Weighted clusters for a compass-type model on a bond-depleted face-centred cubic lattice, K = (1, 0.5)

Spins 1/2 with Pauli matrices σ = (X, Y, Z) sit on an infinite face-centred cubic lattice with 1/6 of its bonds removed. Its 3D cell has two sites (A1, A2), and A2(0,0,1) is A2 shifted by (0,0,1) cells. Each cell's ten bonds form two symmetry classes:
class 1, K₁ = 1: x-bonds A1–A2(0,0,1), A1–A2(1,0,1), A1–A2(0,1,1), A1–A2(1,1,1); y-bonds A1–A2, A1–A2(1,0,0), A1–A2(0,1,0), A1–A2(1,1,0) (making a connected net)
class 2, K₂ = 0.5: z-bonds A1–A1(1,0,0), A2–A2(0,1,0) (making chains)
H = Σ K σᵞᵢσᵞⱼ counts each bond once. Here γ is the bond's own axis. Bound the ground-state energy per site, e.

Bounds are rounded outwards (lower ones down, upper ones up). Unless stated otherwise, gaps and percentages come from the printed numbers.

Let k₁, k₂ be the means of ⟨σᵞσᵞ⟩ over each class. Then e = 4k₁ + 0.5 k₂. A symmetry that permutes the bonds' axes permutes X, Y and Z with them, by a rotation that includes time reversal if the permutation is odd. A site's half of its bonds splits by axis into anticommuting sums, with norms (2, 2, 0.5) at A1. Their squares add, so e ≥ −√(2² + 2² + 0.5²) ≥ −2.8723.

Any state bounds e from above. These repeat a unit along the given cell vectors, perhaps with commuting or disjoint gates on top, so that interval arithmetic can evaluate them on the infinite lattice.
optimized unit | repeated by | e ≤
two unentangled spins | (1,0,0) (0,1,0) (0,0,1) | −2 + 10⁻⁶
two spins with 10 commuting gates exp(−iθSᶻSᶻ), one a bond, in local axes | (1,0,0) (0,1,0) (0,0,1) | −2.1486
one 16-site cluster | (2,0,−1) (1,1,1) (0,2,−1) | −2.0740
one 14-site cluster joined by three 4-site and one 2-site gate | (2,1,0) (1,−1,−1) (0,2,−1) | −2.1140

For Anderson's cluster bound, spread one cell's total couplings, 8 for k₁ and 1 for k₂, over the matching terms in a cluster, to make an operator W. Averaged over its symmetry copies, ⟨W⟩ = 2e in the ground state, so e ≥ λ/2 for its lowest eigenvalue λ. The weights can be tuned, and other terms added with weights that cancel over equivalent places, since neither changes that average. These are six of 50 clusters tried with tuned weights, each the best trade-off of bound and simplicity in its size range, except V, picked as a weaker contrast:
I, a triangle with one of its 20 neighbours: A1, A1(1,0,0), A2(1,0,0), A2(1,0,1)
II, a triangle with four of its 20 neighbours: A1, A1(1,0,0), A2(1,0,0), A2(1,1,0), A2(1,0,1), A1(0,0,−1), A1(1,0,−1)
III, a triangle with six of its 20 neighbours: A1, A1(1,0,0), A2(1,0,0), A2(1,1,0), A2(1,0,1), A1(0,−1,0), A1(1,−1,0), A1(0,0,−1), A1(1,0,−1)
IV, a class-1 square with seven of its 20 neighbours: A1, A2, A1(0,−1,0), A2(1,0,0), A2(0,0,1), A1(−1,0,0), A1(−1,−1,0), A2(0,1,0), A2(0,−1,0), A1(0,0,−1), A1(0,−1,−1)
V, A1 with its ten neighbours: A1, A1(1,0,0), A1(−1,0,0), A2, A2(1,0,0), A2(0,1,0), A2(0,0,1), A2(1,1,0), A2(1,0,1), A2(0,1,1), A2(1,1,1)
VI, a class-1 square with nine of its 20 neighbours: A1, A2, A1(0,−1,0), A2(1,0,0), A2(0,0,1), A1(−1,0,0), A1(−1,−1,0), A2(0,1,0), A2(0,−1,0), A1(0,0,−1), A1(0,−1,−1), A2(1,1,0), A2(1,−1,0)

The table has certified lower bounds on e, with the number of free weights in brackets. The gap is from a row's best bound to the best trial state's energy, relative to that energy's magnitude, 2.1486.
cluster | sites | bonds by class | equal weights | tuned weights | added pair terms | added four-site terms | gap | seconds
I | 4 | 4+1 | −2.8723 | none free | none free | none free | 34% | <0.1
II | 7 | 10+3 | −2.8306 | −2.7072 (6) | −2.5765 (27) | not run | 20% | 0.2
III | 9 | 14+4 | −2.7476 | −2.6071 (9) | −2.4329 (40) | not run | 13% | 2
IV | 11 | 20+4 | −2.6278 | −2.5636 (10) | −2.3425 (68) | not run | 9.0% | 40
V | 11 | 16+6 | −2.8849 | −2.8472 (2) | −2.3091 (8) | not run | 7.5% | 1
VI | 13 | 24+6 | −2.6328 | −2.5509 (13) | not run | not run | 19% | 15
On V, tuned weights close 5.1% of the gap from −2.8849 and added pair terms 73%.

Number the sites of IV from 1 to 11. Each row's terms share its weight evenly.
for | terms | equal weight | mean in a ground state of that W | tuned weight
k₁ | 1–2, 2–3 | 0.8 | −0.676 | 1.749
k₁ | 1–4, 3–4 | 0.8 | −0.538 | 0.378
k₁ | 1–5, 3–5 | 0.8 | −0.519 | 1.196
k₁ | 1–8, 3–9 | 0.8 | −0.693 | 0.216
k₁ | 2–6, 2–7 | 0.8 | −0.638 | 1.458
k₁ | 2–10, 2–11 | 0.8 | −0.569 | 1.949
k₁ | 4–10, 4–11 | 0.8 | −0.796 | 0.181
k₁ | 5–6, 5–7 | 0.8 | −0.602 | 0.721
k₁ | 6–8, 7–9 | 0.8 | −0.670 | 0.087
k₁ | 8–10, 9–11 | 0.8 | −0.623 | 0.065
k₂ | 1–6, 3–7 | 0.5 | −0.236 | 0.237
k₂ | 2–8, 2–9 | 0.5 | −0.154 | 0.763
Equal weights let k₁ be −0.796 on 4–10 but −0.519 on the equivalent 1–5. Tuning gives these two terms the weights 0.091 and 0.60, and both means become −0.624 in a mixture of the tuned W's lowest states. With these rounded weights, interval Cholesky factorization proves W ≥ −5.1272, so e ≥ −2.5636.

That optimum still tells apart operators that the lattice makes equivalent. Added terms equalize the sets (a), (b) and (c) in turn, each the best of up to four tried, using 13 of the 58 further free weights.
set | added terms | mean just before its turn | weight
(a) | X₁X₃ | 0.425 | −0.07
(a) | Y₁Y₃ | 0.605 | 0.21
(a) | X₂X₄ | 0.403 | −0.51
(a) | Y₂Y₄ | 0.565 | −0.11
(a) | X₆X₇ | 0.439 | 0
(a) | Y₆Y₇ | 0.620 | 0.18
(a) | X₁₀X₁₁ | 1.000 | 0.49
(a) | Y₁₀Y₁₁ | −0.454 | −0.19
(b) | X₁X₆, X₃X₇ | 0.501 | −0.03
(b) | Y₁Y₆, Y₃Y₇ | 0.608 | 0.77
(b) | X₂X₈, X₂X₉ | 0.488 | −0.76
(b) | Y₂Y₈, Y₂Y₉ | 0.543 | 0.02
(c) | X₃X₆, X₁X₇ | 0.545 | −0.34
(c) | Y₃Y₆, Y₁Y₇ | 0.612 | 0.49
(c) | X₄X₈, X₄X₉ | 0.559 | −0.03
(c) | Y₄Y₈, Y₄Y₉ | 0.561 | −0.12
The twelve earlier weights are now 2.34, 0.2, 0.06, 0.23, 2.29, 2.81, −0.07, −0.01, 0.21, −0.06, 0.29, 0.71. With this rounding, W ≥ −4.6984, so e ≥ −2.3492, a gain of 0.2144. With unrounded weights, the three steps bring 87%, 8% and 4% of the gain (99% in all, owing to rounding). The table's −2.3425 comes from a separate certificate, with all 68 free weights tuned to seven decimals.

The best lower bound is the table's entry for V with added pair terms, whose certificate isn't printed. So −2.3091 ≤ e ≤ −2.1486, which is 0.1486 to 0.3091 below the unentangled state's −2.
uncertified mean | optimum of cluster V | best trial state | difference × coefficient in e
k₁ | −0.5597 | −0.5278 | 0.1276
k₂ | −0.1404 | −0.0753 | 0.0326
The last column adds up to 0.1602, which differs from cluster V's gap of 0.1605 owing to rounding.

Retuning cluster IV, without added terms, at other values of K₂ gives these bounds, beside its uncertified means:
K₂ | e ≥ | k₁ | k₂
−0.1 | −2.5221 | −0.63 | −0.005
0.1 | −2.5274 | −0.63 | −0.05
0.3 | −2.5411 | −0.63 | −0.09
0.7 | −2.5967 | −0.62 | −0.19
0.9 | −2.6407 | −0.60 | −0.25
1.3 | −2.7605 | −0.58 | −0.35
Used as a trial state at another K₂, the original ground state has energy e + (k₂)(K₂ − 0.5), which can't be below that row's bound. Since e ≤ −2.1486, K₂ = 1.3 gives k₂ ≥ (−2.7605 + 2.1486)/0.8 ≥ −0.765 and K₂ = −0.1 gives k₂ ≤ (−2.5221 + 2.1486)/(−0.6) ≤ 0.623.